Closing an energy window from both sides: 8 electrons in 7 orbitals of aminocarbene with the three bonds at N in one plane

Aminocarbene (CH₃N, SMILES [CH]N), with the three bonds at N in one plane. Bond lengths in Å: C–N 1.29; C–H3 1.11. We keep 8 electrons in 7 localized RHF/def2-SVP orbitals, and freeze the other 8. Filled in the mean field: 1 = σ(C–N), 2 = σ(C–H3), 3 = π(C–N), 4 = sp(C). Empty: 5 = π*(C–N), 6 = σ*(C–H3), 7 = σ*(C–N).

H = Σ h_pq E_pq + ½ Σ (pq|rs)(E_pq E_rs − δ_qr E_ps), where E_pq = a_p†a_q + b_p†b_q, and a and b annihilate up and down electrons. Our bounds are for this finite model, defined by these rounded integrals, with h_pq = h_qp, (pq|rs) = (qp|rs) = (rs|pq) and all others zero. Repulsion integrals under 15 were replaced by their mean field. All energies are in millihartree.
h11 = −4625, h22 = −3649, h33 = −3487, h44 = −3353, h55 = −3404, h66 = −2830, h77 = −3263, h12 = −154, h14 = −74, h16 = −20, h17 = −77, h24 = −81, h26 = −500, h27 = −103, h35 = −127, h46 = 54, h47 = −88, h67 = 3
(11|11) = 836, (11|22) = 411, (11|33) = 587, (11|44) = 433, (11|55) = 526, (11|66) = 425, (11|77) = 718, (22|22) = 699, (22|33) = 323, (22|44) = 419, (22|55) = 459, (22|66) = 634, (22|77) = 445, (33|33) = 570, (33|44) = 338, (33|55) = 444, (33|66) = 326, (33|77) = 532, (44|44) = 622, (44|55) = 501, (44|66) = 445, (44|77) = 481, (55|55) = 558, (55|66) = 466, (55|77) = 546, (66|66) = 629, (66|77) = 463, (77|77) = 691
(13|13) = 70, (14|14) = 18, (15|15) = 21, (16|16) = 15, (17|17) = 156, (24|24) = 20, (25|25) = 33, (26|26) = 153, (27|27) = 23, (35|35) = 102, (37|37) = 28, (45|45) = 60, (46|46) = 33, (47|47) = 37, (56|56) = 27, (57|57) = 41, (67|67) = 27
(11|17) = −63, (11|24) = −21, (11|26) = 97, (11|27) = 39, (11|35) = −36, (11|46) = −36, (11|47) = 52, (11|67) = 17, (22|12) = 18, (22|14) = −18, (22|16) = 29, (22|17) = 74, (22|35) = 74, (22|46) = 42, (22|47) = −36, (22|67) = 15, (33|17) = −89, (33|26) = 56, (33|27) = 27, (33|35) = −94, (33|46) = −17, (33|47) = 38, (44|14) = 23, (44|16) = −19, (44|17) = 84, (44|24) = 23, (44|26) = 106, (44|27) = −23, (44|35) = 84, (44|46) = −15, (44|67) = −42, (55|17) = 47, (55|24) = 16, (55|26) = 110, (55|35) = 50, (66|16) = 21, (66|17) = 82, (66|35) = 75, (66|46) = 30, (66|47) = −23, (77|17) = −16, (77|26) = 113, (77|27) = 25, (77|46) = −23, (77|47) = 31
(13|25) = 15, (13|37) = −18, (13|45) = 22, (13|57) = 41, (14|17) = 19, (14|47) = 15, (15|37) = 21, (15|45) = 15, (16|67) = 17, (17|26) = 35, (17|35) = 96, (24|26) = 17, (24|46) = 18, (24|47) = −17, (25|45) = 25, (25|56) = 26, (25|57) = 15, (26|35) = 28, (27|67) = 21, (34|45) = 23, (45|56) = 19, (45|57) = 23, (46|47) = −25

We want a narrow window on the energy E of the lowest singlet. Is the lower bound or the trial state more at fault? The variational 2-RDM (two-electron reduced density matrix) lower bound, or bootstrap, is a semidefinite program. Its unknowns are the one- and two-body moments (expectation values), and it minimizes ⟨H⟩ under conditions that the true state meets. The moments that it finds, the minimizer, need not be those of any state. They can be taken real, and averaged over spin rotations and the changes of orbitals' signs that leave H unchanged. We start with the sum rules ⟨N⟩ = 8, ⟨E_pq N⟩ = 8⟨E_pq⟩ and ⟨S²⟩ = 0, and with ⟨O†O⟩ ≥ 0 for every O that removes two electrons (the P condition), adds two (Q) or moves one (G). At each step we try further conditions, going on to larger ones, up to a limit, if none gains much. We shortlist them by their results, and from that list keep the cheapest that gains at least two thirds as much as the best. We then try some larger trial states, and take the smallest that would gain more than that condition did. As if full CI were out of reach, we allow at most 416 coefficients.

For orbital 1, say, α1 = a1†a1, β1 = b1†b1, α1′ = 1 − α1, n1 = E11, m1 = 2 − n1, S1 is its spin, and z1, s1 and d1 project on zero, single and double occupation. A configuration lists the number of electrons in each orbital. The upper bound comes from a cheap configuration-interaction (CI) trial state, here CI in the configurations 2222000, 1212101, 2022020, 2202200, 0222002, 2220200 and 2112110, at −17724.138. Its main configurations, with their weights rounded down, are 2222000 96.6%, 2220200 0.95%, 2022020 0.73%, 2202200 0.70%, 1212101 0.56%, 0222002 0.27%. We start from the minimizer's likeliest configuration, and add others, now and later, in order of their gains in perturbation theory. Numbers are computed in floating point unless they are called proved. Proved bounds are rounded outwards. Unproved energies and gains can be off by 1 in their last digit, as we round them so that they add up. Working uses the printed numbers, an expectation value given without working uses the unrounded moments, and a 0 may be a small number rounded.

Step 1. P, Q and G give −17743.045, which leaves a gap of 18.907. We show a few of the moments, rounded, in units of 10⁻⁴. We mostly pick ones that differ a lot from the trial state's, or that a test below depends on.
moment | meaning | trial state | minimizer
m3 | holes in π(C–N) | 205 | 429
n5 | electrons in π*(C–N) | 395 | 684
m2n6 | holes in σ(C–H3) times electrons in σ*(C–H3) | 302 | 466
n5n6 | electrons in π*(C–N) times electrons in σ*(C–H3) | 7 | 272
n6n7 | electrons in σ*(C–H3) times electrons in σ*(C–N) | 0 | 171
E53² | a pair from π(C–N) to π*(C–N) | −1653 | −2265
E62² | a pair from σ(C–H3) to σ*(C–H3) | −1688 | −1997
Against the trial state, the minimizer changes the terms of H that move no electrons by +30.06. Among the others, it saves most on moving a pair from π(C–N) to π*(C–N) (−6.24), then a pair from σ(C–H3) to σ*(C–H3) (−4.73), then two electrons from σ(C–N) and π(C–N) to π*(C–N) and σ*(C–N) (−4.63).
With K = n5 + n6 + n7 electrons excited, ⟨K(K − 1)⟩/⟨K⟩ would be 1 for double excitations alone. It is 1.00 in the trial state and 1.93 in the minimizer, whose excitations come in larger bunches.

Erdahl's T1 condition is ⟨O†O + OO†⟩ ≥ 0 for any sum O of products of three annihilators. The three-body terms cancel. T2 is like T1, but for products of a creator followed by two annihilators. The negative eigenvalues of the whole T1 matrix, over spin orbitals, add up to −1863 in those units, with most weight on products of the orbitals 246 (11%), 126 (7%), 256 (6%) and 457 (6%). Those of T2 add up to −9841, led by 5†26 (3%), 4†26 (3%), 6†46 (2%) and 7†26 (2%).

To find the numbered tests, we scan thousands of simple inequalities at the minimizer, and pick a few that it breaks, favouring short ones with a large estimated gain.

(1) This tests the amplitude for moving a pair from σ*(C–H3) to σ*(C–N) with the T2 operators u = b7†b2a6, v = b1†a2b2 and w = b6†b2a7, writing (u,v) for ⟨u†v + vu†⟩.
(u,u) = ⟨β2α6β7′ + β2′α6′β7⟩ = ⟨α6 − β2′α6 + β2′β7 − α6β7⟩ = 124 − 116 + 24 − 42 = −10, which is already impossible
(v,v) = ⟨β1′α2β2 + β1α2′β2′⟩ = ⟨β1′ − β1′α2′ − β1′β2′ + α2′β2′⟩ = 86 − 18 − 15 + 116 = 169
(w,w) = ⟨β2β6′α7 + β2′β6α7′⟩ = ⟨α7 + β2′β6 − β2′α7 − β6α7⟩ = 99 + 117 − 28 − 42 = 146
(u,v) = ⟨a2†b7†b1a6⟩ = 32
(u,w) = ⟨−a7†b7†b6a6⟩ = −40
(v,w) = ⟨a7†b1†b6a2⟩ = −5
For O = 4u − v + w, (O,O) = 16(−10) + 169 + 146 − 8(32) + 8(−40) − 2(−5) = −411, which is impossible. The trial state gives 245.

(2) X = α2′ + α7 − α6 takes integer values, so X(X − 1) ≥ 0.
⟨½X(X − 1)⟩ = ⟨α6 − α2′α6 + α2′α7 − α6α7⟩ = 124 − 117 + 24 − 43 = −12, which is impossible. The trial state gives 0.

Braces limit O to some orbitals. Three sets in braces give the orbitals for each of O's three factors. We can ask that a few orbitals have a positive reduced density matrix, with only the electron numbers and spins that the other orbitals can complete. Its higher moments are new unknowns, shared with any other condition on those orbitals.
A condition's cost is its number of Lagrange multipliers: one for an equation or inequality, and r(r + 1)/2 for each spin block with r rows, which makes 3724 for P, Q and G. Its least eigenvalue is that of its matrix at the current minimizer, in the moments' units, with a row for each distinct product of operators. Its gain is the rise in the bound when we add it and solve again. A density matrix has a row for each allowed state. Higher moments are chosen to make the least eigenvalue as large as possible, even where kept conditions share them.
To search for good orbitals for a type of condition, we estimate the gains of many choices, solve with up to three of the most promising, and list the best. Other candidates may just take the orbitals of a numbered test. In all we solve with 10 conditions, and list 7.
condition | cost | least eigenvalue | gain
(2) alone | 1 | – | 0.246
(1) with any coefficients | 6 | −24 | 0.647
T2 on {2,4} | 39 | −5.9 | 0.031
density matrix of {2,4,6} | 105 | −3.2 | 1.467
density matrix of {2,6,7} | 105 | −3.6 | 1.376
T2 on {1,6,7}†{2}{2,6,7} | 141 | −30 | 0.931
T1 on {2,6}{1,2,4}{2,4,7} | 345 | −29 | 1.814
We keep the density matrix of {2,4,6}, and the gap falls to 17.440.

We can also lower the upper bound. The trial state has 9 coefficients, one for each spin-adapted configuration, and we try some with more.
trial state | coefficients | fall in energy
CI with no singly occupied orbital (DOCI) | 35 | −9.851
CI with a fixed number of electrons in each group of orbitals (2 in {1,7}, 2 in {2,6}, 2 in {3,5}, 2 in {4}) | 37 | −0.777
CISD (up to two electrons moved from 2222000) | 91 | 7.007
multireference CISD (up to two electrons moved from 2222000, 2220200 or 2022020) | 202 | 8.220
We move to CISD (up to two electrons moved from 2222000), at −17731.145, and the gap falls to 10.433.

Step 2.
moment | meaning | trial state | minimizer
d7 | σ*(C–N) doubly occupied | 32 | 62
m3 | holes in π(C–N) | 288 | 427
n5 | electrons in π*(C–N) | 446 | 662
S3·S7 | spin correlation of π(C–N) and σ*(C–N) | 14 | 30
E53² | a pair from π(C–N) to π*(C–N) | −1824 | −2242
⟨K(K − 1)⟩/⟨K⟩ is 1.74, against 0.95 in the trial state.

The negative eigenvalues of T1 add up to −1675, led by 457 (8%), 256 (7%), 126 (7%) and 246 (7%). Those of T2 add up to −8287, led by 7†26 (3%), 1†45 (2%), 5†17 (2%) and 5†26 (2%).

(3) W = 3 S1·S7 − 5 S3·S7 vanishes unless σ*(C–N) has an unpaired electron. If only orbital 1 has one too, W ≥ −9/4, and if only 3 has, W ≥ −5/4. If both have, W is −½ in the quartet and −3 or 4 in the doublets. So W ≥ −3 s7.
⟨3 s7 + 3 S1·S7 − 5 S3·S7⟩ = 3(69) + 3(−49) − 5(30) = −90, which is impossible. The trial state gives 24.4.

(4) The spin of π(C–N) can couple to σ*(C–N) only while that holds one electron, and S3·S7 is −¾ in a singlet and ¼ in a triplet. So S3·S7 ≤ ¼ s7.
⟨¼ s7 − S3·S7⟩ = ¼(69) − 30 = −12.75, which is impossible. The trial state gives 5.1. Mixing in 12.75/17.85 ≈ 71% of the trial state would repair it, so alone it can close at most that much of the gap.

Doublet or quartet limits O to that spin.
We solve with 14 conditions, and list 8.
condition | cost | least eigenvalue | gain
(4) alone | 1 | – | 0.164
(4) for every choice of orbitals | 42 | – | 0.165
density matrix of {1,3,7} | 105 | −1.8 | 0.328
density matrix of {2,6,7} | 105 | −3.5 | 1.106
doublet T1 on {1,2}{6,7}{2,3,6} | 210 | −22 | 0.744
T1 on {2,6}{1,2,4}{2,4,7} | 345 | −24 | 1.334
T2 on {2,6,7} | 423 | −28 | 0.697
quartet T2 on {4,6,7}†{1,4,6,7}{2,4,6,7} | 465 | −34 | 1.985
We keep T1 on {2,6}{1,2,4}{2,4,7}, and the gap falls to 9.099.

trial state | coefficients | fall in energy
the same CI with 1202201, 0202202 and 1012121 added | 95 | 1.181
the same CI with 1202201, 0202202, 1012121, 2002220, 2020220, 0022022, 2201201 and 0220202 added | 100 | 1.914
multireference CISD (up to two electrons moved from 2222000, 2202200 or 2022020) | 202 | 2.180
CISDT (up to three electrons moved from 2222000) | 255 | 1.283
We move to the same CI with 1202201, 0202202, 1012121, 2002220, 2020220, 0022022, 2201201 and 0220202 added, at −17733.059, and the gap falls to 7.185.

Step 3.
moment | meaning | trial state | minimizer
d7 | σ*(C–N) doubly occupied | 34 | 57
n5 | electrons in π*(C–N) | 505 | 628
m3n7 | holes in π(C–N) times electrons in σ*(C–N) | 87 | 164
n5n6 | electrons in π*(C–N) times electrons in σ*(C–H3) | 15 | 149
E71² | a pair from σ(C–N) to σ*(C–N) | −1046 | −1206
Against the trial state, the minimizer changes the terms of H that move no electrons by +13.30. Among the others, it saves most on moving a pair from σ(C–N) to σ*(C–N) (−2.50), then two electrons from σ(C–N) and π(C–N) to π*(C–N) and σ*(C–N) (−2.18), then a pair from π(C–N) to π*(C–N) (−1.96).
⟨K(K − 1)⟩/⟨K⟩ is 1.70, against 1.00 in the trial state.

The negative eigenvalues of T1 add up to −1088, led by 256 (9%), 457 (9%), 137 (7%) and 147 (6%). Those of T2 add up to −6121, led by 5†17 (2%), 1†45 (2%), 3†45 (2%) and 4†26 (2%).

(5) This tests the spins and occupations of σ(C–N), π(C–N) and σ*(C–N) with the T1 operators u = a1b3a7, v = a1a3b7 and w = b1a3a7.
(u,u) = ⟨α1β3α7 + α1′β3′α7′⟩ = ⟨α7 + α1′β3′ − α1′α7 − β3′α7⟩ = 94 + 34 − 80 − 51 = −3, which is already impossible
(v,v) = ⟨α1α3β7 + α1′α3′β7′⟩ = ⟨β7 + α1′α3′ − α1′β7 − α3′β7⟩ = 94 + 11 − 47 − 51 = 7
(w,w) = ⟨β1α3α7 + β1′α3′α7′⟩ = ⟨α7 + β1′α3′ − β1′α7 − α3′α7⟩ = 94 + 34 − 47 − 31 = 50
(u,v) = ⟨−a3†b7†b3a7⟩ = 21
(u,w) = ⟨−a1†b3†b1a3⟩ = −23
(v,w) = ⟨−a1†b7†b1a7⟩ = −33
For O = 5u − 4v − w, (O,O) = 25(−3) + 16(7) + 50 − 40(21) − 10(−23) + 8(−33) = −787, which is impossible. The trial state gives 325.

(6) The spin of σ*(C–N) can't pair fully with σ(C–N) and π*(C–N) at once. They have spin j ≤ 1, and its product with a spin ½ is at least −(j + 1)/2. So S7·(S1 + S5) ≥ −s7.
⟨s7 + S1·S7 + S5·S7⟩ = 75 + (−50) + (−32) = −7, which is impossible. The trial state gives 12.6.

We solve with 15 conditions, and list 8.
condition | cost | least eigenvalue | gain
(6) for every choice of orbitals | 105 | – | 0.032
density matrix of {1,3,7} | 105 | −1.7 | 0.261
density matrix of {1,5,7} | 105 | −1.0 | 0.173
T1 on {1,4}{4,7}{1,3,4,6} | 238 | −19 | 0.348
T2 on {2,6,7} | 423 | −12 | 0.193
quartet T2 on {4,6,7}†{1,4,6,7}{2,4,6,7} | 465 | −18 | 0.931
quartet T2 on {1,4,6,7}†{1,4,6,7}{2,4,6,7} | 820 | −21 | 1.284
doublet T1 on {6,7}{1,4,5}{1,2,3,4,5} | 903 | −20 | 0.619
We keep quartet T2 on {4,6,7}†{1,4,6,7}{2,4,6,7}, and the gap falls to 6.254.

trial state | coefficients | fall in energy
the same CI with 2102210, 2102201 and 1102211 added | 104 | 0.182
the same CI with 2102210, 2102201, 1102211, 0112112, 2012120, 1220201, 0212102 and 2200202 added | 110 | 0.384
multireference CISD (up to two electrons moved from 2222000, 2202200 or 2022020) | 202 | 0.266
CI with at most two singly occupied orbitals | 245 | −15.602
The condition gained more, so the trial state stays.

Step 4.
moment | meaning | trial state | minimizer
m1n7 | holes in σ(C–N) times electrons in σ*(C–N) | 188 | 244
m2n5 | holes in σ(C–H3) times electrons in π*(C–N) | 44 | 190
n5n6 | electrons in π*(C–N) times electrons in σ*(C–H3) | 15 | 169
n5n7 | electrons in π*(C–N) times electrons in σ*(C–N) | 81 | 188
E71² | a pair from σ(C–N) to σ*(C–N) | −1046 | −1198
⟨K(K − 1)⟩/⟨K⟩ is 1.66, against 1.00 in the trial state.

The negative eigenvalues of T1 add up to −871, led by 137 (8%), 256 (7%), 457 (7%) and 147 (6%). Those of T2 add up to −4965, led by 5†17 (3%), 3†45 (2%), 1†45 (2%) and 4†45 (2%).

(7) This tests the amplitude for moving a pair from π*(C–N) to σ*(C–N) with the T2 operators u = a5†a1a7, v = b5†a1b7 and w = b7†a1b5.
(u,u) = ⟨α1α5′α7 + α1′α5α7′⟩ = ⟨α7 + α1′α5 − α1′α7 − α5α7⟩ = 92 + 22 − 78 − 35 = 1
(v,v) = ⟨α1β5′β7 + α1′β5β7′⟩ = ⟨β7 + α1′β5 − α1′β7 − β5β7⟩ = 92 + 36 − 44 − 35 = 49
(w,w) = ⟨α1β5β7′ + α1′β5′β7⟩ = ⟨β5 − α1′β5 + α1′β7 − β5β7⟩ = 308 − 36 + 44 − 35 = 281
(u,v) = ⟨a5†b7†b5a7⟩ = 25
(u,w) = ⟨a7†b7†b5a5⟩ = 40
(v,w) = 0
For O = 6u − 2v − w, (O,O) = 36(1) + 4(49) + 281 − 24(25) − 12(40) + 4(0) = −567, which is impossible. The trial state gives 242.

We solve with 22 conditions, and list 9. From a long list like this one we also drop some at random, but never the best of all.
condition | cost | least eigenvalue | gain
(7) with any coefficients | 6 | −14 | 0.248
(7) for every choice of orbitals | 210 | – | 0.243
T2 on {1,5,7} | 423 | −16 | 0.320
quartet T2 on {1,4,6,7}†{1,4,6,7}{2,4,6,7} | 820 | −10 | 0.353
doublet T1 on {2,6,7}{3,4,6}{1,2,3,4} | 1225 | −15 | 0.491
density matrices of {1,2,5,7} and {1,3,5,7} | 1804 | −0.58 | 1.286
T1 on {1,2,4,5,6,7} | 2695 | −17 | 1.154
T1 on {5,6,7}{1,2,3,4,5}{1,2,3,4,5} | 2836 | −21 | 1.331
quartet T2 on {2,3,4,5,7}†{1,3,4,5,7}{2,3,4,5,7} | 2850 | −23 | 1.400
We keep the density matrices of {1,2,5,7} and {1,3,5,7}, and the gap falls to 4.968.

trial state | coefficients | fall in energy
the same CI with 2102210, 2102201 and 1102211 added | 104 | 0.182
the same CI with 2102210, 2102201, 1102211, 0112112, 2012120, 1220201, 0212102 and 2200202 added | 110 | 0.384
multireference CISD (up to two electrons moved from 2222000 or 2202200) | 148 | −0.354
multireference CISD (up to two electrons moved from 2222000, 2202200 or 2022020) | 202 | 0.266
The condition gained more, so the trial state stays.

Step 5.
moment | meaning | trial state | minimizer
z2 | σ(C–H3) empty | 83 | 98
m3n6 | holes in π(C–N) times electrons in σ*(C–H3) | 12 | 130
n5n6 | electrons in π*(C–N) times electrons in σ*(C–H3) | 15 | 180
E42n5 | an electron from σ(C–H3) to sp(C), times electrons in π*(C–N) | −75 | −138
E71E53 | electrons from σ(C–N) to σ*(C–N) and from π(C–N) to π*(C–N) | −1533 | −1624
Against the trial state, the minimizer changes the terms of H that move no electrons by +11.11. Among the others, it saves most on moving two electrons from σ(C–N) and π(C–N) to π*(C–N) and σ*(C–N) (−1.92), then a pair from π(C–N) to π*(C–N) (−1.63), then two electrons from sp(C) to σ*(C–H3) and σ*(C–N) (−1.33).
⟨K(K − 1)⟩/⟨K⟩ is 1.53, against 1.00 in the trial state.

The negative eigenvalues of T1 add up to −726, led by 457 (13%), 256 (9%), 236 (7%) and 455 (6%). Those of T2 add up to −3918, led by 5†26 (3%), 4†45 (3%), 2†25 (3%) and 3†45 (3%).

(8) This tests the amplitude for moving two electrons from σ(C–H3) and π*(C–N) to π(C–N) and σ*(C–H3) with the T2 operators u = b2†a2a5, v = b2†a3a6 and w = b4†a2a5.
(u,u) = ⟨α2β2′α5 + α2′β2α5′⟩ = ⟨α2′ − α2′β2′ − α2′α5 + β2′α5⟩ = 109 − 98 − 46 + 43 = 8
(v,v) = ⟨β2′α3α6 + β2α3′α6′⟩ = ⟨α3′ − β2′α3′ + β2′α6 − α3′α6⟩ = 205 − 20 + 92 − 37 = 240
(w,w) = ⟨α2β4′α5 + α2′β4α5′⟩ = ⟨α2′ − α2′β4′ − α2′α5 + β4′α5⟩ = 109 − 18 − 46 + 98 = 143
(u,v) = ⟨a3†a6†a5a2⟩ = −50
(u,w) = ⟨b4†b2α2′ − b4†b2α5⟩ = −1 − (−37) = 36
(v,w) = 0
For O = 5u + v − w, (O,O) = 25(8) + 240 + 143 + 10(−50) − 10(36) − 2(0) = −277, which is impossible. The trial state gives 115. So alone it can close at most 277/392 ≈ 71% of the gap.

Three-positivity is ⟨O†O⟩ ≥ 0 for every O with terms of degree one and three, with the three-body moments as new unknowns.
We solve with 11 conditions, and list 6.
condition | cost | least eigenvalue | gain
(8) alone | 1 | – | 0.070
T2 on {2,4,5} | 423 | −10 | 0.058
three-positivity on {2,4,5} | 1094 | −9.2 | 0.185
quartet T2 on {2,3,4,5,7}†{1,3,4,5,7}{2,3,4,5,7} | 2850 | −18 | 0.641
quartet T2 on {2,4,5,6}†{2,4,5,6,7}{1,3,4,5,6,7} | 3240 | −26 | 1.387
T1 on {5,6,7}{2,4,5,6}{1,2,3,4,6,7} | 3487 | −23 | 1.168
We keep quartet T2 on {2,4,5,6}†{2,4,5,6,7}{1,3,4,5,6,7}, and the gap falls to 3.581.

trial state | coefficients | fall in energy
the same CI with 2102210, 2102201 and 1102211 added | 104 | 0.182
the same CI with 2102210, 2102201, 1102211, 0112112, 2012120, 1220201, 0212102 and 2200202 added | 110 | 0.384
multireference CISD (up to two electrons moved from 2222000, 2202200 or 2022020) | 202 | 0.266
The condition gained more, so the trial state stays.

We stop here, at our limit of five steps.

T2′ extends T2 by letting each of its two squares add its own single annihilators, on any of the same orbitals, to O.
These five additions cost 5959. Leaving out each addition in turn would lose 0.047, 0.078, 0.320, 0.884 and 1.387. For comparison, with the last trial state, P, Q and G would leave 3.595 with all of T1 at a cost of 6958, or 0.874 with all of T2′ at a cost of 74781.

For the conditions that we kept, the Lagrange multipliers write H as a constant plus terms with nonnegative expectation values (a sum-of-squares certificate, too long to print). Rounding them and the trial state, checking in exact arithmetic and rounding the result outwards proves −17736.640 ≤ E ≤ −17733.058.
Evaluating the certificate in the trial state shows where the remaining gap is, rounded so as to add up: 0.206 in P, 0.329 in Q, 1.242 in G, 0.094 in the density matrix of {2,4,6}, 0.123 in T1 on {2,6}{1,2,4}{2,4,7}, 0.347 in quartet T2 on {4,6,7}†{1,4,6,7}{2,4,6,7}, 0.389 in the density matrices of {1,2,5,7} and {1,3,5,7} and 0.851 in quartet T2 on {2,4,5,6}†{2,4,5,6,7}{1,3,4,5,6,7}. Full CI, which is affordable here, gives −17733.757, so 0.698 of the gap is the trial state's own error.